Which occupied and virtual blocks of T1 and T2 matter: 8 electrons in 7 orbitals of thiazole with its C1–H6 bond stretched to 1.75 Å

Thiazole (C₃H₃NS, SMILES c1cscn1, with its heavy atoms numbered from the left), with its C1–H6 bond stretched from 1.07 to 1.75 Å. Bond lengths in Å: C1–C2 1.36. We keep 8 electrons in 7 localized RHF/6-31G orbitals, and freeze the other 36. Filled in the mean field: 1 = σ(C1–C2), 2 = p(S), 3 = π(C1–C2), 4 = σ(C1–H6). Empty: 5 = σ*(C1–H6), 6 = π*(C1–C2), 7 = σ*(C1–C2).

H = Σ h_pq E_pq + ½ Σ (pq|rs)(E_pq E_rs − δ_qr E_ps), where E_pq = a_p†a_q + b_p†b_q, and a and b annihilate up and down electrons. Our bounds are for this finite model, defined by these rounded integrals, with h_pq = h_qp, (pq|rs) = (qp|rs) = (rs|pq) and all others zero. Repulsion integrals under 10 were replaced by their mean field. All energies are in millihartree.
h11 = −3804, h22 = −2160, h33 = −2878, h44 = −2648, h55 = −2340, h66 = −2605, h77 = −2537, h14 = −90, h15 = 40, h17 = −93, h23 = −76, h26 = 204, h36 = −94, h45 = −473, h47 = −86, h57 = −59
(11|11) = 747, (11|22) = 248, (11|33) = 500, (11|44) = 355, (11|55) = 368, (11|66) = 494, (11|77) = 672, (22|22) = 427, (22|33) = 244, (22|44) = 160, (22|55) = 163, (22|66) = 253, (22|77) = 247, (33|33) = 435, (33|44) = 313, (33|55) = 316, (33|66) = 437, (33|77) = 484, (44|44) = 522, (44|55) = 519, (44|66) = 333, (44|77) = 362, (55|55) = 553, (55|66) = 341, (55|77) = 377, (66|66) = 461, (66|77) = 499, (77|77) = 657
(13|13) = 62, (14|14) = 15, (15|15) = 19, (16|16) = 25, (17|17) = 144, (23|23) = 12, (26|26) = 24, (34|34) = 14, (35|35) = 10, (36|36) = 124, (37|37) = 26, (45|45) = 167, (46|46) = 20, (47|47) = 18, (56|56) = 17, (57|57) = 21, (67|67) = 38
(11|15) = −29, (11|23) = 13, (11|26) = −56, (11|45) = 120, (11|47) = 35, (22|15) = −13, (22|17) = −20, (22|23) = 10, (22|26) = 43, (22|36) = −28, (22|45) = 31, (33|15) = −12, (33|23) = 12, (33|26) = −47, (33|45) = 90, (33|47) = 18, (44|14) = 22, (44|15) = 27, (44|17) = 66, (44|23) = −15, (44|26) = −36, (44|36) = 83, (44|45) = 19, (55|14) = 17, (55|15) = 24, (55|17) = 76, (55|23) = −15, (55|26) = −37, (55|36) = 87, (66|15) = −10, (66|26) = −47, (66|45) = 104, (66|47) = 14, (77|15) = −24, (77|23) = 12, (77|26) = −57, (77|45) = 125, (77|47) = 25
(13|46) = 18, (13|56) = 13, (13|67) = 44, (14|15) = 15, (14|17) = 18, (14|36) = 16, (14|45) = 15, (14|57) = 10, (15|17) = 12, (15|36) = 12, (15|57) = 12, (16|34) = 10, (16|37) = 25, (17|23) = −25, (17|36) = 102, (17|45) = 41, (17|47) = −10, (17|57) = −15, (23|36) = −32, (26|45) = −15, (34|35) = 11, (34|46) = 15, (34|56) = 14, (35|46) = 13, (35|56) = 12, (36|45) = 42, (36|47) = −12, (36|57) = −14, (46|56) = 17, (46|67) = 12, (47|57) = 17

We want the energy E of the lowest singlet to within 1.5, using only some blocks of the three-index conditions. A block takes each factor from one class of the mean field's orbitals: occupied (o), {1,2,3,4}; virtual (v), {5,6,7}. The variational 2-RDM (two-electron reduced density matrix) lower bound, or bootstrap, is a semidefinite program. Its unknowns are the one- and two-body moments (expectation values), and it minimizes ⟨H⟩ under conditions that the true state meets. The moments that it finds, the minimizer, need not be those of any state. They can be taken real, and averaged over spin rotations and the changes of orbitals' signs that leave H unchanged. We start with the sum rules ⟨N⟩ = 8, ⟨E_pq N⟩ = 8⟨E_pq⟩ and ⟨S²⟩ = 0, and with ⟨O†O⟩ ≥ 0 for every O that removes two electrons (the P condition), adds two (Q) or moves one (G). At each step we try further conditions, shortlist them, and from that list keep the cheapest that meets the target, or else the cheapest that gains at least half as much as the best. A new block can be a matrix of its own, or share one with other blocks, which adds the entries between them. If it joins the last matrix that we kept, we count only the rise in cost.

For orbital 1, say, α1 = a1†a1, β1 = b1†b1, α1′ = 1 − α1, n1 = E11, m1 = 2 − n1, S1 is its spin, and z1 and d1 project on zero and double occupation. A configuration lists the number of electrons in each orbital. The upper bound comes from a truncated configuration-interaction (CI) trial state, here multireference CISD (up to two electrons moved from 2222000 or 2220200), at −13862.68. Its main configurations, with their weights rounded down, are 2222000 91.6%, 2220200 4.3%, 2202020 2.0%, 1212011 0.68%, 2211110 0.46%, 0222002 0.25%. We build several such states with the help of full CI, which is affordable here, and pick one with a small error. Full CI also guides the search, by showing how much is left to gain. Numbers are computed in floating point unless they are called proved. Proved bounds are rounded outwards. Unproved energies and gains can be off by 1 in their last digit, as we round them so that they add up. Working uses the printed numbers, an expectation value given without working uses the unrounded moments, and a 0 may be a small number rounded.

Step 1. P, Q and G give −13870.11, which leaves a gap of 7.43. We show a few of the moments, rounded, in units of 10⁻⁴. We mostly pick ones that differ a lot from the trial state's, or that a test below depends on.
moment | meaning | trial state | minimizer
m3 | holes in π(C1–C2) | 572 | 721
z4 | σ(C1–H6) empty | 455 | 490
m3m4 | holes in π(C1–C2) times holes in σ(C1–H6) | 104 | 270
n5n6 | electrons in σ*(C1–H6) times electrons in π*(C1–C2) | 111 | 319
E63² | a pair from π(C1–C2) to π*(C1–C2) | −2907 | −3204
E43E65 | electrons from π(C1–C2) to σ(C1–H6) and from σ*(C1–H6) to π*(C1–C2) | −501 | −758
E61E73 | electrons from σ(C1–C2) to π*(C1–C2) and from π(C1–C2) to σ*(C1–C2) | 98 | −133
Against the trial state, the minimizer changes the terms of H that move no electrons by +11.0. Among the others, it saves most on moving a pair from π(C1–C2) to π*(C1–C2) (−3.7), then two electrons from σ(C1–C2) and π(C1–C2) to π*(C1–C2) and σ*(C1–C2) (−3.5), then a pair from σ(C1–C2) to σ*(C1–C2) (−2.5).
With K = n5 + n6 + n7 electrons excited, ⟨K(K − 1)⟩/⟨K⟩ would be 1 for double excitations alone. It is 1.08 in the trial state and 1.45 in the minimizer, whose excitations come in larger bunches.

To find the numbered tests, we scan thousands of simple three-index inequalities at the minimizer, and pick a few that it breaks, favouring short ones with a large estimated gain.

Erdahl's T2 condition is ⟨O†O + OO†⟩ ≥ 0 for any sum O of products of a creator followed by two annihilators. The three-body terms cancel.
(1) This tests the amplitude for moving two electrons from π(C1–C2) and σ*(C1–H6) to σ(C1–H6) and π*(C1–C2) with the T2 operators u = E34a5 and v = E65a5, writing (u,v) for ⟨u†v + vu†⟩.
(u,u) = ⟨m4 − ½ m3m4 + ½ m3n5 − ½ m4n5 − 2 S3·S4⟩ = 1018 − ½(270) + ½(272) − ½(2005) − 2(−43) = 102.5
(v,v) = ⟨½ n6 + d5 − ½ n5n6⟩ = ½(732) + 493 − ½(319) = 699.5
(u,v) = ⟨½ E43E65⟩ = ½(−758) = −379
For O = 2u + v, (O,O) = 4(102.5) + 699.5 + 4(−379) = −406.5, which is impossible. The trial state gives 122.

(2) This tests the amplitude for moving two electrons from π(C1–C2) and σ*(C1–H6) to σ(C1–H6) and π*(C1–C2) with the T2 operators u = b4†a4a5 and v = b3†a4a6.
(u,u) = ⟨α4β4′α5 + α4′β4α5′⟩ = ⟨½ m4 − z4 + ⅔ S4·S5⟩ = ½(1018) − 490 + ⅔(−8) ≈ 13.7
(v,v) = ⟨β3′α4α6 + β3α4′α6′⟩ = ⟨½ m4 − ¼ m3m4 + ¼ m3n6 − ¼ m4n6 + ⅓ S3·S4 + ⅓ S3·S6 + ⅓ S4·S6⟩ = ½(1018) − ¼(270) + ¼(1292) − ¼(310) + ⅓(−43) + ⅓(−37) + ⅓(13) ≈ 665
(u,v) = ⟨−a6†b4†b3a5⟩ = ⟨−⅓ E43E65 − ⅙ E63E45⟩ = −⅓(−758) − ⅙(346) = 195
For O = 4u − v, (O,O) = 16(13.7) + 665 − 8(195) ≈ −676, which is impossible. The trial state gives 105.

T1 is like T2, but for products of three annihilators.
A condition's cost is its number of Lagrange multipliers: one for an equation or inequality, and r(r + 1)/2 for each spin block with r rows, which makes 3724 for P, Q and G. Its least eigenvalue is that of its matrix at the current minimizer, in the moments' units, with a row for each distinct product of operators. Its gain is the rise in the bound when we add it and solve again.
condition | cost | least eigenvalue | gain
T1 on ooo | 220 | 9145 | 0.00
T1 on oov | 1347 | −56 | 2.50
T1 on ovv | 744 | −58 | 2.24
T1 on vvv | 37 | 9145 | 0.00
T2 on o†oo | 2380 | −18 | 0.20
T2 on o†ov | 5832 | −72 | 2.66
T2 on o†vv | 744 | 9126 | 0.00
T2 on v†oo | 1347 | 9127 | 0.00
T2 on v†ov | 3294 | −56 | 2.51
T2 on v†vv | 423 | −14 | 0.06
We keep T1 on ovv, and the gap falls to 5.19.

Step 2.
moment | meaning | trial state | minimizer
m3 | holes in π(C1–C2) | 572 | 684
n6 | electrons in π*(C1–C2) | 588 | 686
z1 | σ(C1–C2) empty | 29 | 42
m4n7 | holes in σ(C1–H6) times electrons in σ*(C1–C2) | 29 | 107
E61E73 | electrons from σ(C1–C2) to π*(C1–C2) and from π(C1–C2) to σ*(C1–C2) | 98 | −44
⟨K(K − 1)⟩/⟨K⟩ is 1.31, against 1.08 in the trial state.

(3) This tests the amplitude for moving two electrons from σ(C1–C2) and σ(C1–H6) to π(C1–C2) and π*(C1–C2) with the T1 operators u = a1b4a7, v = b3a6a7 and w = a3a6b7.
(u,u) = ⟨α1β4α7 + α1′β4′α7′⟩ = ⟨½ n7 + ¼ m1m4 − ¼ m1n7 − ¼ m4n7 − ⅓ S1·S4 + ⅓ S1·S7 − ⅓ S4·S7⟩ = −8, which is already impossible
(v,v) = ⟨β3α6α7 + β3′α6′α7′⟩ = ⟨½ m3 − ¼ m3n6 − ¼ m3n7 + ¼ n6n7 − ⅓ S3·S6 − ⅓ S3·S7 + ⅓ S6·S7⟩ = 27
(w,w) = ⟨α3α6β7 + α3′α6′β7′⟩ = ⟨½ m3 − ¼ m3n6 − ¼ m3n7 + ¼ n6n7 + ⅓ S3·S6 − ⅓ S3·S7 − ⅓ S6·S7⟩ = 33
(u,v) = ⟨−a6†b3†b4a1⟩ = ⟨−⅙ E31E64 − ⅓ E61E34⟩ = 11
(u,w) = 0
(v,w) = ⟨−a3†b7†b3a7⟩ = ⟨⅔ S3·S7⟩ = 17
For O = 6u − 2v + w, (O,O) = 36(−8) + 4(27) + 33 − 24(11) + 12(0) − 4(17) = −479, which is impossible. The trial state gives 421.

(4) This tests the spins and occupations of σ(C1–C2), π(C1–C2) and σ*(C1–C2) with the T2 operators u = b1†a1a3 and v = b7†a3a7.
(u,u) = ⟨α1β1′α3 + α1′β1α3′⟩ = ⟨½ m1 − z1 + ⅔ S1·S3⟩ = ½(169) − 42 + ⅔(−47) ≈ 11.2
(v,v) = ⟨α3α7β7′ + α3′α7′β7⟩ = ⟨½ n7 − d7 + ⅔ S3·S7⟩ = ½(165) − 45 + ⅔(26) ≈ 55
(u,v) = ⟨a1†b7†b1a7⟩ = ⟨−⅔ S1·S7⟩ = −⅔(−49) ≈ 33
For O = 3u − 2v, (O,O) = 9(11.2) + 4(55) − 12(33) ≈ −75, which is impossible. The trial state gives 41.

From here on we list a block on its own only if its least eigenvalue is negative, and among the six lowest for single blocks. We try only a few shared matrices: up to five that add a block to the last matrix that we kept and, from step 3, up to two that pair new blocks of the other type, T1 or T2. Where there are more to choose from, we compare their least eigenvalues, and favour low ones. We solve with 12 conditions, and list 7.
condition | cost | least eigenvalue | gain
T1 on oov | 1347 | −17 | 0.82
T2 on o†oo | 2380 | −4.9 | 0.02
T2 on o†ov | 5832 | −17 | 0.72
T2 on v†ov | 3294 | −17 | 0.79
T1 on ovv and ooo in one matrix | 988 | −22 | 0.74
T1 on ovv and oov in one matrix | 3291 | −27 | 1.64
T1 on ovv and vvv in one matrix | 337 | −0.73 | 0.03
We keep T1 on oov, and the gap falls to 4.37.

Step 3. The unit is now 10⁻⁵.
moment | meaning | trial state | minimizer
n6 | electrons in π*(C1–C2) | 5876 | 6842
z1 | σ(C1–C2) empty | 294 | 422
m1n5 | holes in σ(C1–C2) times electrons in σ*(C1–H6) | 305 | 1315
m4n5 | holes in σ(C1–H6) times electrons in σ*(C1–H6) | 18730 | 19514
E71E63 | electrons from σ(C1–C2) to σ*(C1–C2) and from π(C1–C2) to π*(C1–C2) | −14938 | −15920
⟨K(K − 1)⟩/⟨K⟩ is 1.26, against 1.08 in the trial state.

(5) This tests the amplitude for moving two electrons from π(C1–C2) and σ*(C1–H6) to σ(C1–C2) and π*(C1–C2) with the T2 operators u = b1†a1a3, v = b7†a3a7 and w = b5†a1a6.
(u,u) = ⟨α1β1′α3 + α1′β1α3′⟩ = ⟨½ m1 − z1 + ⅔ S1·S3⟩ = ½(1709) − 422 + ⅔(−400) ≈ 166
(v,v) = ⟨α3α7β7′ + α3′α7′β7⟩ = ⟨½ n7 − d7 + ⅔ S3·S7⟩ = ½(1630) − 373 + ⅔(211) ≈ 583
(w,w) = ⟨α1β5′α6 + α1′β5α6′⟩ = ⟨½ n6 + ¼ m1n5 − ¼ m1n6 − ¼ n5n6 + ⅓ S1·S5 + ⅓ S1·S6 + ⅓ S5·S6⟩ = ½(6842) + ¼(1315) − ¼(1183) − ¼(1868) + ⅓(−1) + ⅓(221) + ⅓(−488) ≈ 2898
(u,v) = ⟨a1†b7†b1a7⟩ = ⟨−⅔ S1·S7⟩ = −⅔(−497) ≈ 331
(u,w) = ⟨−a6†b1†b5a3⟩ = ⟨−⅙ E13E65 − ⅓ E63E15⟩ = −⅙(−439) − ⅓(783) ≈ −188
(v,w) = 0
For O = 14u − 8v + w, (O,O) = 196(166) + 64(583) + 2898 − 224(331) + 28(−188) − 16(0) = −6662, which is impossible. The trial state gives 6181.

(6) This tests the amplitude for moving two electrons from σ(C1–C2) and σ*(C1–C2) to σ*(C1–H6) with the T1 operators u = a4a5b5, v = a1a4b7 and w = a3a4b6.
(u,u) = ⟨α4α5β5 + α4′α5′β5′⟩ = ⟨½ m4 + d5 − ½ m4n5⟩ = 74
(v,v) = ⟨α1α4β7 + α1′α4′β7′⟩ = ⟨½ n7 + ¼ m1m4 − ¼ m1n7 − ¼ m4n7 + ⅓ S1·S4 − ⅓ S1·S7 − ⅓ S4·S7⟩ = 410
(w,w) = ⟨α3α4β6 + α3′α4′β6′⟩ = ⟨½ n6 + ¼ m3m4 − ¼ m3n6 − ¼ m4n6 + ⅓ S3·S4 − ⅓ S3·S6 − ⅓ S4·S6⟩ = 350
(u,v) = ⟨−a5†b5†b7a1⟩ = ⟨−½ E51E57⟩ = 178
(u,w) = ⟨−a5†b5†b6a3⟩ = ⟨−½ E53E56⟩ = 130
(v,w) = ⟨a1†b7†b6a3⟩ = ⟨⅓ E13E76 + ⅙ E73E16⟩ = −132
For O = 2u − v − w, (O,O) = 4(74) + 410 + 350 − 4(178) − 4(130) + 2(−132) = −440, which is impossible. The trial state gives 697.

We solve with 12 conditions, and list 6.
condition | cost | least eigenvalue | gain
T2 on o†ov | 5832 | −120 | 0.31
T2 on v†ov | 3294 | −83 | 0.19
T1 on oov and ooo in one matrix | 1252 | −12 | 0.03
T1 on oov and vvv in one matrix | 439 | −143 | 0.36
T2 on o†ov and v†ov in one matrix | 17766 | −246 | 1.11
T2 on v†ov and v†vv in one matrix | 5985 | −211 | 0.40
We keep T2 on o†ov and v†ov in one matrix, and the gap falls to 3.26.

Step 4. The unit is now 10⁻⁴.
moment | meaning | trial state | minimizer
m3 | holes in π(C1–C2) | 572 | 640
n6 | electrons in π*(C1–C2) | 588 | 662
m1n5 | holes in σ(C1–C2) times electrons in σ*(C1–H6) | 30 | 83
E63² | a pair from π(C1–C2) to π*(C1–C2) | −2907 | −3057
E71E63 | electrons from σ(C1–C2) to σ*(C1–C2) and from π(C1–C2) to π*(C1–C2) | −1494 | −1571
Against the trial state, the minimizer changes the terms of H that move no electrons by +6.6. Among the others, it saves most on moving a pair from π(C1–C2) to π*(C1–C2) (−1.9), then two electrons from σ(C1–C2) and π(C1–C2) to π*(C1–C2) and σ*(C1–C2) (−1.7), then a pair from σ(C1–C2) to σ*(C1–C2) (−1.6).

We solve with 10 conditions, and list 4.
condition | cost | least eigenvalue | gain
T2 on o†ov, v†ov and o†oo in one matrix | 15148 | −7.3 | 0.41
T2 on o†ov, v†ov and o†vv in one matrix | 7800 | −7.1 | 0.36
T2 on o†ov, v†ov and v†oo in one matrix | 10923 | −9.0 | 0.65
T2 on o†ov, v†ov and v†vv in one matrix | 5715 | −6.7 | 0.31
We keep T2 on o†ov, v†ov and o†vv in one matrix, and the gap falls to 2.90.

Step 5.
moment | meaning | trial state | minimizer
m3 | holes in π(C1–C2) | 572 | 634
n6 | electrons in π*(C1–C2) | 588 | 653
m3n6 | holes in π(C1–C2) times electrons in π*(C1–C2) | 1011 | 1120
E63² | a pair from π(C1–C2) to π*(C1–C2) | −2907 | −3050
E71E63 | electrons from σ(C1–C2) to σ*(C1–C2) and from π(C1–C2) to π*(C1–C2) | −1494 | −1578

We solve with 9 conditions, and list 4.
condition | cost | least eigenvalue | gain
T2 on o†ov, v†ov, o†vv and o†oo in one matrix | 17740 | −11 | 0.93
T2 on o†ov, v†ov, o†vv and v†oo in one matrix | 12867 | −5.5 | 0.47
T2 on o†ov, v†ov, o†vv and v†vv in one matrix | 6795 | −5.0 | 0.26
T1 on ooo and vvv in one matrix | 421 | 9128 | 0.00
We keep T2 on o†ov, v†ov, o†vv and v†oo in one matrix, and the gap falls to 2.43.

Step 6.
moment | meaning | trial state | minimizer
m3 | holes in π(C1–C2) | 572 | 632
n6 | electrons in π*(C1–C2) | 588 | 649
m3n6 | holes in π(C1–C2) times electrons in π*(C1–C2) | 1011 | 1108
E63² | a pair from π(C1–C2) to π*(C1–C2) | −2907 | −3032
E71E63 | electrons from σ(C1–C2) to σ*(C1–C2) and from π(C1–C2) to π*(C1–C2) | −1494 | −1576

We solve with 7 conditions, and list 3.
condition | cost | least eigenvalue | gain
T2 on o†ov, v†ov, o†vv, v†oo and o†oo in one matrix | 21244 | −6.6 | 0.71
T2 on o†ov, v†ov, o†vv, v†oo and v†vv in one matrix | 8253 | −5.1 | 0.58
T1 on ooo and vvv in one matrix | 421 | 9130 | 0.00
We keep T2 on o†ov, v†ov, o†vv, v†oo and v†vv in one matrix, and the gap falls to 1.85.

Step 7.
moment | meaning | trial state | minimizer
m3 | holes in π(C1–C2) | 572 | 621
n6 | electrons in π*(C1–C2) | 588 | 640
m3n6 | holes in π(C1–C2) times electrons in π*(C1–C2) | 1011 | 1094
E63² | a pair from π(C1–C2) to π*(C1–C2) | −2907 | −3012
E71E63 | electrons from σ(C1–C2) to σ*(C1–C2) and from π(C1–C2) to π*(C1–C2) | −1494 | −1569
Against the trial state, the minimizer changes the terms of H that move no electrons by +4.41. Among the others, it saves most on moving two electrons from σ(C1–C2) and π(C1–C2) to π*(C1–C2) and σ*(C1–C2) (−1.54), then a pair from π(C1–C2) to π*(C1–C2) (−1.30), then a pair from σ(C1–C2) to σ*(C1–C2) (−1.15).

We solve with 5 conditions, and list 2.
condition | cost | least eigenvalue | gain
T2 on o†ov, v†ov, o†vv, v†oo, v†vv and o†oo in one matrix | 23188 | −3.2 | 0.49
T1 on ooo and vvv in one matrix | 421 | 9137 | 0.00
We keep T2 on o†ov, v†ov, o†vv, v†oo, v†vv and o†oo in one matrix, and the gap falls to 1.36.

T2′ extends T2 by letting each of its two squares add its own single annihilators, on any of the same orbitals, to O.
These seven additions cost 71965, and meet the target. Leaving out each matrix in turn would lose 0.00, 0.00 and 3.01. So T1 on oov, the costliest that the target can spare, could now be dropped, which would save 1347 and leave a gap of 1.36. For comparison, P, Q and G would leave 2.61 with all of T1 at a cost of 6958, or 1.36 with all of T2′ at a cost of 74781.

For the conditions that we kept, the Lagrange multipliers write H as a constant plus terms with nonnegative expectation values (a sum-of-squares certificate, too long to print). Rounding them and the trial state, checking in exact arithmetic and rounding the result outwards proves −13864.04 ≤ E ≤ −13862.68.
Evaluating the certificate in the trial state shows where the remaining gap is, rounded so as to add up: 0.01 in P, 0.02 in Q, 0.30 in G and 1.03 in T2 on o†ov, v†ov, o†vv, v†oo, v†vv and o†oo in one matrix. The other conditions have under 0.01 each. Full CI gives −13863.81, so 1.13 of the gap is the trial state's own error.